# Finding the square that refutes an approximate density matrix: one empty orbital and one lone pair of ZnNH₂⁺

ZnNH₂⁺. We keep 2 electrons in 4 localized RHF/def2-SVP orbitals, and freeze the other 36. Filled in the mean field: 1 = p(N). Empty: 2 = p(Zn), 3 = outer p(N), 4 = outer d(N). Outer orbitals lie beyond the valence shells.

H = Σ h_pq E_pq + ½ Σ (pq|rs) (E_pq E_rs − δ_qr E_ps), where E_pq = a†_p↑ a_q↑ + a†_p↓ a_q↓. It is defined by these rounded integrals, in millihartree, with h_pq = h_qp and (pq|rs) = (qp|rs) = (rs|pq). Any others are zero.
h11 = −1168, h22 = −562, h33 = −112, h44 = 612, h12 = 112, h13 = 126, h23 = −19
(11|11) = 593, (11|22) = 305, (11|33) = 527, (11|44) = 591, (22|22) = 353, (22|33) = 289, (22|44) = 292, (33|33) = 499, (33|44) = 512, (44|44) = 622
(12|12) = 52, (13|13) = 109, (14|14) = 109, (23|23) = 47, (24|24) = 12, (34|34) = 25
(11|12) = −112, (11|13) = −126, (11|23) = 109, (22|12) = 8, (22|13) = −38, (22|23) = −2, (33|12) = −97, (33|13) = −113, (33|23) = 97, (44|12) = −114, (44|13) = −113, (44|23) = 103
(12|13) = 55, (12|23) = −43, (13|23) = −51, (14|24) = −34, (14|34) = −5, (24|34) = 6

Proved bounds are rounded outwards. Means, estimates and other approximate numbers below are rounded one at a time, so a list of them can miss its exact total in the last digit, and one that shows as zero may just be small.

Several common approximations to the lowest energy E of 2 electrons aren't the energy of any state, so they can fall below E. When one does, its one- and two-electron density matrices must give a negative mean to some operator that is really nonnegative. The aim is to find a simple one, a square |A|² = A†A, since the same squares are what a rigorous lower bound would need.

## A trial state

H is small enough to diagonalize numerically, so we use the ground state and its energy to choose a short trial state, allowing up to six configurations and 20 determinants in all. For an upper bound, mix these configurations, where |0↑↓0⟩ means a†_2↑ a†_3↓ acting on the vacuum, and so on:
φ1 = |2000⟩
φ2 = |0020⟩
φ3 = |0↑↓0⟩ − |0↓↑0⟩
φ4 = |0002⟩
φ5 = |0200⟩
The determinant |2000⟩ has the energy −2·1168 + 593 = −1743. By the Slater–Condon rules, the lower triangle of ⟨φi|H + 1743|φj⟩ is
φ1: 0
φ2: 109, 2018
φ3: 110, 156, 2810
φ4: 109, 25, 12, 3589
φ5: 52, 47, −42, 12, 972
Take ψ = 100 φ1 − 5 φ2 − 4 φ3 − 3 φ4 − 5 φ5. Then ⟨ψ|H + 1743|ψ⟩ = −154081 and ⟨ψ|ψ⟩ = 10091, so E ≤ −1743 − 154081/10091 ≤ −1758.2.

## Three approximations

For each excited configuration φk, let v be its matrix element with φ1, d its diagonal element in the matrix above, and s = ⟨φk|φk⟩. Second-order (Epstein–Nesbet) perturbation theory gives it the amplitude −v/d and lowers the energy by v²/d. Treating the excitations as independent solves each 2 × 2 problem with φ1 exactly, which lowers the energy by √((d/2s)² + v²/s) − d/2s. The coupled electron pair approximation CEPA(0) keeps the couplings between the excitations, and solves Σ_l K_kl t_l = −v_k, with K the excited configurations' block of the matrix above. Each excitation then lowers the energy by −v t. We confine all three methods to these configurations, which we picked from the single and double excitations of φ1 in the ground state.

| configuration | v | d | s | second order | independent | CEPA(0) t | −v t |
| --- | --- | --- | --- | --- | --- | --- | --- |
| φ2 | 109 | 2018 | 1 | 5.89 | 5.87 | −0.04956 | 5.40 |
| φ3 | 110 | 2810 | 2 | 4.31 | 4.29 | −0.03705 | 4.08 |
| φ4 | 109 | 3589 | 1 | 3.31 | 3.31 | −0.0297 | 3.24 |
| φ5 | 52 | 972 | 1 | 2.78 | 2.77 | −0.0523 | 2.72 |

The energies are about −1759.3 from second-order perturbation theory, −1759.2 from independent excitations and −1758.4 from CEPA(0). Diagonalizing gives E ≈ −1758.5 (computed, not proved), so two of them are too low. Consider second-order perturbation theory.

## Its density matrices

For u = φ1 + t φk, and E₁ the energy of φ1, ⟨u|H − E₁|u⟩ is 2tv + t²d, which is −v²/d at t = −v/d. So the method's energy is Σ w ⟨u|H|u⟩ for these unnormalized vectors u and weights w, with the amplitudes rounded:
u1 = φ1 − 0.054 φ2, with w = 1
u2 = φ1 − 0.039 φ3, with w = 1
u3 = φ1 − 0.03 φ4, with w = 1
u4 = φ1 − 0.053 φ5, with w = 1
u5 = φ1, with w = −3.009667
The last weight makes Σ w ⟨u|u⟩ = 1. With these rounded amplitudes, taking the means of all one- and two-electron operators by the same rule gives the energy −1759.3 and the occupations (1.981, 0.009, 0.009, 0.002), after rounding. Only φ1 has a negative weight. So a square can be negative only if it is smaller on the other vectors, taken together, than on φ1, for their lengths.

## The search

Let P_pp = a_p↓ a_p↑ and P_pq = a_q↓ a_p↑ + a_p↓ a_q↑ remove singlet pairs, let R_pq = (√2 a_q↑ a_p↑, a_q↓ a_p↑ + a_q↑ a_p↓, √2 a_q↓ a_p↓) remove a triplet pair, and let S_pq = ½ a_p† σ a_q, with σ the Pauli matrices. Write P12 for P_pq with p = 1 and q = 2, and so on, and sum a vector's square over its components. Squares of the P and R make up the D condition, those of their adjoints the Q condition, and those of the E and S the G condition. In each of the six types P, R, P†, R†, E and S, start from an operator A that annihilates φ1, and an operator B that takes φ1, or another configuration, to the same place as A takes an excited configuration. The mean of |A + cB|² is least at c = −⟨A†B⟩/⟨B†B⟩, where it is ⟨A†A⟩ − ⟨A†B⟩²/⟨B†B⟩. To find such pairs, compute these means for every A that annihilates φ1 and every B of its type that doesn't, apart from the E_pp and S_pp.

Of the 18 pairs with |⟨A†B⟩| > 0.02 and ⟨B†B⟩ > 0.1, the table has the eight with the largest ⟨A†B⟩²/⟨B†B⟩, taking at most two of each type.

| A | B | ⟨A†A⟩ | ⟨A†B⟩ | ⟨B†B⟩ | least mean |
| --- | --- | --- | --- | --- | --- |
| P23 | P11 | 0.00608 | −0.07800 | 0.99033 | −0.0001 |
| P33 | P11 | 0.0029 | −0.0540 | 0.9903 | 0.0000 |
| P11† | P23† | 0.0097 | −0.0780 | 1.9886 | 0.0066 |
| P11† | P33† | 0.00967 | −0.05400 | 0.99404 | 0.0067 |
| E12 | E21 | 0.0087 | −0.1060 | 1.9807 | 0.0030 |
| E13 | E31 | 0.0089 | −0.1080 | 1.9807 | 0.0030 |
| S12 | S21 | 0.0065 | 0.0795 | 1.4855 | 0.0022 |
| S13 | S31 | 0.00666 | 0.08100 | 1.48550 | 0.0022 |

An operator can take part in several excitations, and then it needs a partner for each. So in each type, take up to ten operators from the leading pairs, and try every set of two to four of them that has an A and a B and is connected by means above 0.02 in size. The best set is the one whose matrix of means ⟨X†Y⟩ has the lowest eigenvalue, after a penalty for each extra operator. Of the 48 sets tried, here is the best in each type, unless it has only two operators, with the lower triangle of its matrix of means.

For removing a singlet pair:
P22: 0.0028
P33: 0.0000, 0.0029
P23: 0.0000, 0.0000, 0.0061
P11: −0.0530, −0.0540, −0.0780, 0.9903
Before rounding, its lowest eigenvalue is about −0.0075.

For adding a singlet pair:
P11†: 0.0097
P22†: −0.0530, 0.9941
P33†: −0.0540, 0.0000, 0.9940
P23†: −0.0780, 0.0000, 0.0000, 1.9886
Before rounding, its lowest eigenvalue is about 0.0008.

For moving an electron:
E12: 0.0087
E13: 0.0000, 0.0089
E21: −0.1060, −0.0780, 1.9807
E31: −0.0780, −0.1080, 0.0000, 1.9807
Before rounding, its lowest eigenvalue is about −0.0084.

For moving an electron with a spin matrix:
S12: 0.0065
S13: 0.0000, 0.0067
S21: 0.0795, 0.0585, 1.4855
S31: 0.0585, 0.0810, 0.0000, 1.4855
Before rounding, its lowest eigenvalue is about −0.0063.

## A negative square

Among the best sets of each type, the most negative eigenvalue is about −0.0084, and comes from moving an electron. Rounding its eigenvector gives the square
|E12 + E13 + 0.09 E21 + 0.09 E31|²
Its matrix elements ⟨u|·|u⟩ in u1, u2, u3, u4 and u5 are about 0.01879, 0.01040, 0.03240, 0.01894 and 0.03240. With their weights these add up to about −0.01698, and exact arithmetic confirms that the sum is negative. In ψ, which is a real state, the same square has the mean 0.00000.

## Result

So it is proved that no state, pure or mixed, has these density matrices: they break the G condition. The lowest eigenvalues of the whole D, Q and G matrices, in these operators, are about −0.0087, −0.0001 and −0.0084. Imposing all three conditions and minimizing gives a lower bound of about −1758.5 (computed, not proved), which rules out the approximate energy too, by 0.8.

# The same method for one C–C π bond and one C–H σ bond of acrylic acid with its C1–H7 bond stretched to 1.55 Å

Acrylic acid (C₃H₄O₂, SMILES C=CC(=O)O, with its heavy atoms numbered from the left), with its C1–H7 bond stretched from 1.08 to 1.55 Å. Bond lengths in Å: C1–C2 1.33. We keep 4 electrons in 4 localized RHF/6-31G orbitals, and freeze the other 34. Filled in the mean field: 1 = σ(C1–H7), 2 = π(C1–C2). Empty: 3 = π*(C1–C2), 4 = σ*(C1–H7).

H = Σ h_pq E_pq + ½ Σ (pq|rs) (E_pq E_rs − δ_qr E_ps), where E_pq = a†_p↑ a_q↑ + a†_p↓ a_q↓. It is defined by these rounded integrals, in units of 5 millihartree, with h_pq = h_qp and (pq|rs) = (qp|rs) = (rs|pq). Any others are zero.
h11 = −343, h22 = −300, h33 = −254, h44 = −256, h14 = −33, h23 = −29
(11|11) = 111, (11|22) = 64, (11|33) = 73, (11|44) = 109, (22|22) = 88, (22|33) = 91, (22|44) = 65, (33|33) = 101, (33|44) = 74, (44|44) = 115
(12|12) = 3, (13|13) = 4, (14|14) = 33, (23|23) = 27, (24|24) = 2, (34|34) = 3
(11|14) = 2, (11|23) = 18, (22|14) = 16, (22|23) = −4, (33|14) = 21, (33|23) = 3, (44|14) = −2, (44|23) = 18
(12|13) = 3, (12|24) = 2, (12|34) = 3, (13|24) = 2, (13|34) = 3, (14|23) = 8, (24|34) = 2

Several common approximations to the lowest energy E of 4 electrons aren't the energy of any state, so they can fall below E.

## A trial state

H is small enough to diagonalize numerically, so we use the ground state and its energy to choose a short trial state, allowing up to six configurations and 20 determinants in all. For an upper bound, mix these configurations, where |2↑↓0⟩ means a†_1↑ a†_1↓ a†_2↑ a†_3↓ acting on the vacuum, and so on:
φ1 = |2200⟩
φ2 = |0202⟩
φ3 = |2020⟩
φ4 = |↑↓↑↓⟩ − |↑↓↓↑⟩ − |↓↑↑↓⟩ + |↓↑↓↑⟩
φ5 = |0220⟩
φ6 = |2↑↓0⟩ − |2↓↑0⟩
The determinant |2200⟩ has the energy −2·343 − 2·300 + 111 + 88 + 4·64 − 2·3 = −837. By the Slater–Condon rules, the lower triangle of ⟨φi|H + 837|φj⟩ is
φ1: 0
φ2: 33, 184
φ3: 27, 0, 139
φ4: −20, −4, −4, 532
φ5: 4, 3, 3, 8, 228
φ6: 0, 0, 14, −10, −6, 186
Take ψ = 100 φ1 − 17 φ2 − 18 φ3 + 3 φ4 − φ5 + φ6. Then ⟨ψ|H + 837|ψ⟩ = −118336 and ⟨ψ|ψ⟩ = 10652, so E ≤ −837 − 118336/10652 ≤ −848.10.

## Three approximations

| configuration | v | d | s | second order | independent | CEPA(0) t | −v t |
| --- | --- | --- | --- | --- | --- | --- | --- |
| φ2 | 33 | 184 | 1 | 5.918 | 5.739 | −0.17836 | 5.886 |
| φ3 | 27 | 139 | 1 | 5.245 | 5.060 | −0.19456 | 5.253 |
| φ4 | −20 | 532 | 4 | 0.752 | 0.748 | 0.0353 | 0.706 |
| φ5 | 4 | 228 | 1 | 0.070 | 0.070 | −0.0135 | 0.054 |
| φ6 | 0 | 186 | 2 | 0.000 | 0.000 | 0.016 | 0.000 |

The energies are about −848.99 from second-order perturbation theory, −848.62 from independent excitations and −848.90 from CEPA(0). Diagonalizing gives E ≈ −848.54 (computed, not proved), so all three are too low. Consider independent excitations.

## Its density matrices

For u = φ1 + t φk, and E₁ the energy of φ1, ⟨u|H − E₁|u⟩ is 2tv + t²d. Dividing by ⟨u|u⟩ and minimizing solves the 2 × 2 problem. So the method's energy is Σ w ⟨u|H|u⟩ for these unnormalized vectors u and weights w, with the amplitudes rounded:
u1 = φ1 − 0.174 φ2, with w = 1/1.030276
u2 = φ1 − 0.187 φ3, with w = 1/1.034969
u3 = φ1 + 0.037 φ4, with w = 1/1.005476
u4 = φ1 − 0.018 φ5, with w = 1/1.000324
u5 = φ1, with w = −3
With these rounded amplitudes, taking the means of all one- and two-electron operators by the same rule gives the energy −848.62 and the occupations (1.935, 1.927, 0.074, 0.064), after rounding. Only φ1 has a negative weight. So a square can be negative only if it is smaller on the other vectors, taken together, than on φ1, for their lengths.

## The search

Of the 20 pairs with |⟨A†B⟩| > 0.02 and ⟨B†B⟩ > 0.1, the table has the eight with the largest ⟨A†B⟩²/⟨B†B⟩, taking at most two of each type.

| A | B | ⟨A†A⟩ | ⟨A†B⟩ | ⟨B†B⟩ | least mean |
| --- | --- | --- | --- | --- | --- |
| P33 | P22 | 0.0341 | −0.1807 | 0.9608 | 0.0001 |
| P44 | P11 | 0.0294 | −0.1689 | 0.9648 | −0.0002 |
| P11† | P44† | 0.02971 | −0.16889 | 0.96517 | 0.0002 |
| P22† | P33† | 0.0338 | −0.1807 | 0.9604 | −0.0002 |
| E14 | E41 | 0.06150 | −0.33777 | 1.93241 | 0.0025 |
| E23 | E32 | 0.0703 | −0.3614 | 1.9236 | 0.0024 |
| S14 | S41 | 0.0461 | 0.2533 | 1.4493 | 0.0018 |
| S23 | S32 | 0.0527 | 0.2710 | 1.4427 | 0.0018 |

Of the 36 sets tried, here is the best in each type, unless it has only two operators, with the lower triangle of its matrix of means.

For moving an electron:
E14: 0.0615
E23: 0.0000, 0.0703
E32: −0.0736, −0.3614, 1.9236
E41: −0.3378, −0.0736, 0.0000, 1.9324
Before rounding, its lowest eigenvalue is about −0.0258.

For moving an electron with a spin matrix:
S14: 0.0461
S23: 0.0000, 0.0527
S32: 0.0552, 0.2710, 1.4427
S41: 0.2533, 0.0552, 0.0000, 1.4493
Before rounding, its lowest eigenvalue is about −0.0194.

## A negative square

Among the best sets of each type, the most negative eigenvalue is about −0.0258, and comes from moving an electron. Rounding its eigenvector gives the square
|E14 + E23 + 0.22 E32 + 0.21 E41|²
Its matrix elements ⟨u|·|u⟩ in u1, u2, u3, u4 and u5 are about 0.102323, 0.093462, 0.127089, 0.185000 and 0.185000. With their weights these add up to about −0.05404, and exact arithmetic confirms that the sum is negative. In ψ, which is a real state, the same square has the mean 0.00807.

## Result

So it is proved that no state, pure or mixed, has these density matrices: they break the G condition. The lowest eigenvalues of the whole D, Q and G matrices, in these operators, are about −0.0032, −0.0034 and −0.0258. Imposing all three conditions and minimizing gives a lower bound of about −849.01 (computed, not proved), which is 0.39 below the approximate energy. So these squares rule out the method's density matrices, but this bound doesn't rule out its energy.

# The same method for 5 electrons in 5 orbitals of the radical [CH]1N=CS1 with its C3–H6 bond stretched to 1.80 Å

The radical C₂H₂NS (SMILES [CH]1N=CS1, with its heavy atoms numbered from the left), with its C3–H6 bond stretched from 1.07 to 1.80 Å. Bond lengths in Å: C1–N 1.32; N–C3 1.34. We keep 5 electrons in 5 localized ROHF/6-31G orbitals of the doublet, and freeze the other 32. Filled in the mean field: 1 = σ(C3–H6), 2 = π(C1–N–C3). Half filled: 3 = p(C1) − p(C3). Empty: 4 = π*(C1–N–C3), 5 = σ*(C3–H6).

H = Σ h_pq E_pq + ½ Σ (pq|rs) (E_pq E_rs − δ_qr E_ps), where E_pq = a†_p↑ a_q↑ + a†_p↓ a_q↓. It is defined by these rounded integrals, in units of 10 millihartree, with h_pq = h_qp and (pq|rs) = (qp|rs) = (rs|pq). Any others are zero.
h11 = −188, h22 = −182, h33 = −163, h44 = −141, h55 = −153, h15 = −24, h23 = 16, h24 = 6, h34 = 15
(11|11) = 52, (11|22) = 25, (11|33) = 33, (11|44) = 27, (11|55) = 51, (22|22) = 47, (22|33) = 36, (22|44) = 45, (22|55) = 25, (33|33) = 42, (33|44) = 37, (33|55) = 32, (44|44) = 46, (44|55) = 27, (55|55) = 54
(12|12) = 1, (13|13) = 3, (14|14) = 1, (15|15) = 16, (23|23) = 8, (24|24) = 12, (34|34) = 10, (35|35) = 2, (45|45) = 1
(11|15) = 4, (11|23) = −8, (11|24) = 2, (11|34) = −9, (22|15) = 6, (22|23) = 1, (22|24) = −8, (22|34) = 2, (33|15) = 10, (33|23) = −2, (33|24) = 4, (33|34) = −3, (44|15) = 7, (44|23) = 1, (44|24) = −7, (44|34) = 1, (55|15) = −1, (55|23) = −7, (55|24) = 1, (55|34) = −9
(12|13) = −1, (12|14) = 1, (12|35) = −1, (12|45) = 1, (13|14) = −2, (13|25) = −1, (13|35) = 2, (13|45) = −1, (14|25) = 1, (14|35) = −1, (14|45) = 1, (15|23) = −3, (15|24) = 1, (15|34) = −4, (23|24) = 2, (23|34) = 8, (24|34) = 1, (25|35) = −1, (35|45) = −1

Several common approximations to the lowest energy E of 5 electrons aren't the energy of any state, so they can fall below E.

## A trial state

H is small enough to diagonalize numerically, so we use the ground state and its energy to choose a short trial state, allowing up to six configurations and 20 determinants in all. For an upper bound, mix these configurations, where |2↑↓↑0⟩ means a†_1↑ a†_1↓ a†_2↑ a†_3↓ a†_4↑ acting on the vacuum, and so on:
φ1 = |22↑00⟩
φ2 = |02↑02⟩
φ3 = |2↑↑↓0⟩ − 2|2↑↓↑0⟩ + |2↓↑↑0⟩
φ4 = |20↑20⟩
φ5 = |↑2↑0↓⟩ − |↑2↓0↑⟩
φ6 = |↑↑↑↓↓⟩ + |↑↓↑↑↓⟩ − 2|↑↓↑↓↑⟩ − 2|↓↑↑↑↓⟩ + |↓↑↑↓↑⟩ + |↓↓↑↑↑⟩
The determinant |22↑00⟩ has the energy −2·188 − 2·182 − 163 + 52 + 47 + 4·25 + 2·33 + 2·36 − 2·1 − 3 − 8 = −579. By the Slater–Condon rules, the lower triangle of ⟨φi|H + 579|φj⟩ is
φ1: 0
φ2: 16, 73
φ3: −24, 0, 294
φ4: 12, 0, 24, 89
φ5: −4, 7, −3, 0, 59
φ6: −6, 6, −12, 6, −27, 624
Take ψ = 200 φ1 − 41 φ2 + 16 φ3 − 29 φ4 + 17 φ5 + 3 φ6. Then ⟨ψ|H + 579|ψ⟩ = −334195 and ⟨ψ|ψ⟩ = 44744, so E ≤ −579 − 334195/44744 ≤ −586.46.

## Three approximations

| configuration | v | d | s | second order | independent | CEPA(0) t | −v t |
| --- | --- | --- | --- | --- | --- | --- | --- |
| φ2 | 16 | 73 | 1 | 3.507 | 3.353 | −0.2313 | 3.701 |
| φ3 | −24 | 294 | 6 | 1.959 | 1.887 | 0.0968 | 2.323 |
| φ4 | 12 | 89 | 1 | 1.618 | 1.590 | −0.16229 | 1.947 |
| φ5 | −4 | 59 | 2 | 0.271 | 0.269 | 0.1093 | 0.437 |
| φ6 | −6 | 624 | 12 | 0.058 | 0.058 | 0.020 | 0.120 |

The energies are about −586.41 from second-order perturbation theory, −586.16 from independent excitations and −587.53 from CEPA(0). Diagonalizing gives E ≈ −587.27 (computed, not proved), so one of them is too low. Consider CEPA(0).

## Its density matrices

The linear equations make ⟨u|H − E₁|u⟩ stationary, for u = φ1 + Σ t φ and E₁ the energy of φ1, and its value is then Σ v t. So the method's energy is Σ w ⟨u|H|u⟩ for these unnormalized vectors u and weights w, with the amplitudes rounded:
u1 = φ1 − 0.231 φ2 + 0.097 φ3 − 0.162 φ4 + 0.109 φ5 + 0.02 φ6, with w = 1
u2 = φ1, with w = −0.164621
With these rounded amplitudes, taking the means of all one- and two-electron operators by the same rule gives the energy −587.53 and the occupations (1.865, 1.886, 1.000, 0.114, 0.135), after rounding. Only φ1 has a negative weight. So a square can be negative only if it is smaller on u1 than on φ1, for their lengths.

## The search

Of the 44 pairs with |⟨A†B⟩| > 0.02 and ⟨B†B⟩ > 0.1, the table has the eight with the largest ⟨A†B⟩²/⟨B†B⟩, taking at most two of each type.

| A | B | ⟨A†A⟩ | ⟨A†B⟩ | ⟨B†B⟩ | least mean |
| --- | --- | --- | --- | --- | --- |
| P34 | P23 | 0.11332 | −0.34468 | 0.99958 | −0.0055 |
| P35 | P13 | 0.10329 | −0.25482 | 0.93236 | 0.0336 |
| R34 | R23 | 0.11416 | −0.34468 | 2.77293 | 0.0713 |
| P11† | P55† | 0.05336 | −0.23100 | 0.91808 | −0.0048 |
| P23† | P34† | 0.11332 | −0.34468 | 0.99958 | −0.0055 |
| E23 | E43 | 0.11332 | −0.34468 | 0.99958 | −0.0055 |
| E34 | E32 | 0.11332 | −0.34468 | 0.99958 | −0.0055 |
| S15 | S51 | 0.0914 | 0.3465 | 1.3884 | 0.0049 |

Of the 39 sets tried, here is the best in each type, unless it has only two operators, with the lower triangle of its matrix of means.

For moving an electron with a spin matrix:
S15: 0.0914
S24: 0.0394, 0.0700
S42: 0.0600, 0.2430, 1.3994
S51: 0.3465, 0.0600, 0.0394, 1.3884
Before rounding, its lowest eigenvalue is about −0.0048.

## A negative square

Among the best sets of each type, the most negative eigenvalue is about −0.0049, and comes from removing a singlet pair. Rounding its eigenvector gives the square
|P34 + 0.34 P23|²
Its matrix elements ⟨u|·|u⟩ in u1 and u2 are about 0.01352 and 0.11560. With their weights these add up to about −0.00551, and exact arithmetic confirms that the sum is negative. In ψ, which is a real state, the same square has the mean 0.01739.

## Result

So it is proved that no state, pure or mixed, has these density matrices: they break the D condition. The lowest eigenvalues of the whole D, Q and G matrices, in these operators, are about −0.0054, −0.0054 and −0.0109. Imposing all three conditions and minimizing gives a lower bound of about −588.45 (computed, not proved), which is 0.92 below the approximate energy. So these squares rule out the method's density matrices, but this bound doesn't rule out its energy.

# The same method for 8 electrons in 6 orbitals of the azide ion

The azide ion (N₃⁻, SMILES [N-]=[N+]=[N-], with its heavy atoms numbered from the left). It lies along z. Bond lengths in Å: N1–N2, N2–N3 1.16. We keep 8 electrons in 6 delocalized RHF/6-31G orbitals, named by their main parts, and freeze the other 14. Filled in the mean field: 1 = sp(N1), 2 = πx(N1–N2) + πx(N2–N3), 3 = πy(N1–N2), 4 = πx(N1–N2) − πx(N2–N3). Empty: 5 = πx*(N1–N2–N3), 6 = πy*(N1–N2–N3). Only the repulsion integrals that round to at least 20 millihartree in size are kept, and the mean field of the others is included in h.

H = Σ h_pq E_pq + ½ Σ (pq|rs) (E_pq E_rs − δ_qr E_ps), where E_pq = a†_p↑ a_q↑ + a†_p↓ a_q↓. It is defined by these rounded integrals, in units of 10 millihartree, with h_pq = h_qp and (pq|rs) = (qp|rs) = (rs|pq). Any others are zero.
h11 = −359, h22 = −319, h33 = −340, h44 = −274, h55 = −272, h66 = −280, h24 = −42, h25 = 12, h36 = −25, h45 = −51
(11|11) = 74, (11|22) = 36, (11|33) = 52, (11|44) = 41, (11|55) = 41, (11|66) = 41, (22|22) = 52, (22|33) = 43, (22|44) = 40, (22|55) = 50, (22|66) = 47, (33|33) = 54, (33|44) = 39, (33|55) = 44, (33|66) = 47, (44|44) = 43, (44|55) = 43, (44|66) = 41, (55|55) = 52, (55|66) = 49, (66|66) = 52
(12|12) = 2, (13|13) = 7, (14|14) = 5, (15|15) = 4, (16|16) = 4, (24|24) = 10, (25|25) = 12, (36|36) = 13, (45|45) = 14, (56|56) = 2
(11|24) = 14, (11|25) = 5, (11|36) = 16, (11|45) = 18, (22|25) = −9, (22|36) = −6, (33|24) = 9, (33|25) = −3, (33|36) = 6, (33|45) = 10, (44|25) = 4, (44|36) = 2, (55|25) = −5, (55|36) = −3, (66|25) = −5, (66|36) = −4
(12|14) = 3, (12|15) = 3, (13|16) = 5, (14|15) = 5, (24|36) = 7, (24|45) = 12, (25|36) = 7, (36|45) = 9

Several common approximations to the lowest energy E of 8 electrons aren't the energy of any state, so they can fall below E.

## A trial state

H is small enough to diagonalize numerically, so we use the ground state and its energy to choose a short trial state, allowing up to six configurations and 20 determinants in all. For an upper bound, mix these configurations, where |22↑↑↓↓⟩ means a†_1↑ a†_1↓ a†_2↑ a†_2↓ a†_3↑ a†_4↑ a†_5↓ a†_6↓ acting on the vacuum, and so on:
φ1 = |222200⟩
φ2 = |22↑↑↓↓⟩ − |22↑↓↑↓⟩ − |22↓↑↓↑⟩ + |22↓↓↑↑⟩
φ3 = |222020⟩
φ4 = |2↑↑2↓↓⟩ − |2↑↓2↓↑⟩ − |2↓↑2↑↓⟩ + |2↓↓2↑↑⟩
φ5 = |220202⟩
φ6 = |202220⟩
The determinant |222200⟩ has the energy −2·359 − 2·319 − 2·340 − 2·274 + 74 + 52 + 54 + 43 + 4·36 + 4·52 + 4·41 + 4·43 + 4·40 + 4·39 − 2·2 − 2·7 − 2·5 − 2·10 = −1405. By the Slater–Condon rules, the lower triangle of ⟨φi|H + 1405|φj⟩ is
φ1: 0
φ2: 36, 424
φ3: 14, 36, 71
φ4: −28, −32, 0, 512
φ5: 13, 36, 0, −28, 104
φ6: 12, 0, 10, −28, 0, 118
Take ψ = 50 φ1 − 3 φ2 − 7 φ3 + 2 φ4 − 4 φ5 − 4 φ6. Then ⟨ψ|H + 1405|ψ⟩ = −19089 and ⟨ψ|ψ⟩ = 2633, so E ≤ −1405 − 19089/2633 ≤ −1412.24.

## Three approximations

| configuration | v | d | s | second order | independent | CEPA(0) t | −v t |
| --- | --- | --- | --- | --- | --- | --- | --- |
| φ2 | 36 | 424 | 4 | 3.057 | 2.973 | −0.0607 | 2.185 |
| φ3 | 14 | 71 | 1 | 2.761 | 2.661 | −0.1553 | 2.174 |
| φ4 | −28 | 512 | 4 | 1.531 | 1.513 | 0.0415 | 1.162 |
| φ5 | 13 | 104 | 1 | 1.625 | 1.600 | −0.09281 | 1.207 |
| φ6 | 12 | 118 | 1 | 1.220 | 1.208 | −0.0787 | 0.944 |

The energies are about −1415.19 from second-order perturbation theory, −1414.96 from independent excitations and −1412.67 from CEPA(0). Diagonalizing gives E ≈ −1413.30 (computed, not proved), so two of them are too low. Consider second-order perturbation theory.

## Its density matrices

For u = φ1 + t φk, and E₁ the energy of φ1, ⟨u|H − E₁|u⟩ is 2tv + t²d, which is −v²/d at t = −v/d. So the method's energy is Σ w ⟨u|H|u⟩ for these unnormalized vectors u and weights w, with the amplitudes rounded:
u1 = φ1 − 0.085 φ2, with w = 1
u2 = φ1 − 0.197 φ3, with w = 1
u3 = φ1 + 0.055 φ4, with w = 1
u4 = φ1 − 0.125 φ5, with w = 1
u5 = φ1 − 0.102 φ6, with w = 1
u6 = φ1, with w = −4.105838
With these rounded amplitudes, taking the means of all one- and two-electron operators by the same rule gives the energy −1415.19 and the occupations (2.000, 1.967, 1.928, 1.893, 0.139, 0.072), after rounding. Only φ1 has a negative weight. So a square can be negative only if it is smaller on the other vectors, taken together, than on φ1, for their lengths.

## The search

Of the 32 pairs with |⟨A†B⟩| > 0.02 and ⟨B†B⟩ > 0.1, the table has the eight with the largest ⟨A†B⟩²/⟨B†B⟩, taking at most two of each type.

| A | B | ⟨A†A⟩ | ⟨A†B⟩ | ⟨B†B⟩ | least mean |
| --- | --- | --- | --- | --- | --- |
| P55 | P44 | 0.0492 | −0.1970 | 0.9323 | 0.0076 |
| R56 | R34 | 0.0615 | 0.5100 | 5.5070 | 0.0143 |
| P44† | P55† | 0.03881 | −0.19700 | 0.90979 | −0.0038 |
| R34† | R56† | 0.04335 | 0.51000 | 5.42647 | −0.0046 |
| E36 | E54 | 0.1133 | −0.3400 | 1.8895 | 0.0521 |
| E45 | E54 | 0.13542 | −0.39400 | 1.88947 | 0.0533 |
| S36 | S63 | 0.0234 | 0.1875 | 1.4151 | −0.0014 |
| S45 | S54 | 0.058214 | 0.295500 | 1.373755 | −0.0053 |

Of the 54 sets tried, here is the best in each type, unless it has only two operators, with the lower triangle of its matrix of means.

For removing a singlet pair:
P55: 0.0492
P22: −0.1020, 0.9775
P44: −0.1970, 0.0000, 0.9323
Before rounding, its lowest eigenvalue is about −0.0029.

For removing a triplet pair:
R56: 0.0615
R23: −0.3300, 5.7027
R34: 0.5100, 0.0000, 5.5070
Before rounding, its lowest eigenvalue is about −0.0048.

For adding a singlet pair:
P22†: 0.0104
P44†: 0.0000, 0.0388
P55†: −0.1020, −0.1970, 0.9098
Before rounding, its lowest eigenvalue is about −0.0233.

For adding a triplet pair:
R23†: 0.0181
R34†: 0.0000, 0.0434
R56†: −0.3300, 0.5100, 5.4265
Before rounding, its lowest eigenvalue is about −0.0339.

For moving an electron:
E36: 0.1133
E45: 0.0000, 0.1354
E54: −0.3400, −0.3940, 1.8895
E63: −0.2500, −0.3400, 0.0000, 1.9688
Before rounding, its lowest eigenvalue is about −0.0962.

## A negative square

Among the best sets of each type, the most negative eigenvalue is about −0.0962, and comes from moving an electron. Rounding its eigenvector gives the square
|0.9 E36 + E45 + 0.35 E54 + 0.27 E63|²
Its matrix elements ⟨u|·|u⟩ in u1, u2, u3, u4, u5 and u6 are about 0.108912, 0.198276, 0.413648, 0.298441, 0.392317 and 0.390800. With their weights these add up to about −0.19297, and exact arithmetic confirms that the sum is negative. In ψ, which is a real state, the same square has the mean 0.06269.

## Result

So it is proved that no state, pure or mixed, has these density matrices: they break the G condition. The lowest eigenvalues of the whole D, Q and G matrices, in these operators, are about −0.0048, −0.0339 and −0.1309. Imposing all three conditions and minimizing gives a lower bound of about −1413.60 (computed, not proved), which rules out the approximate energy too, by 1.59.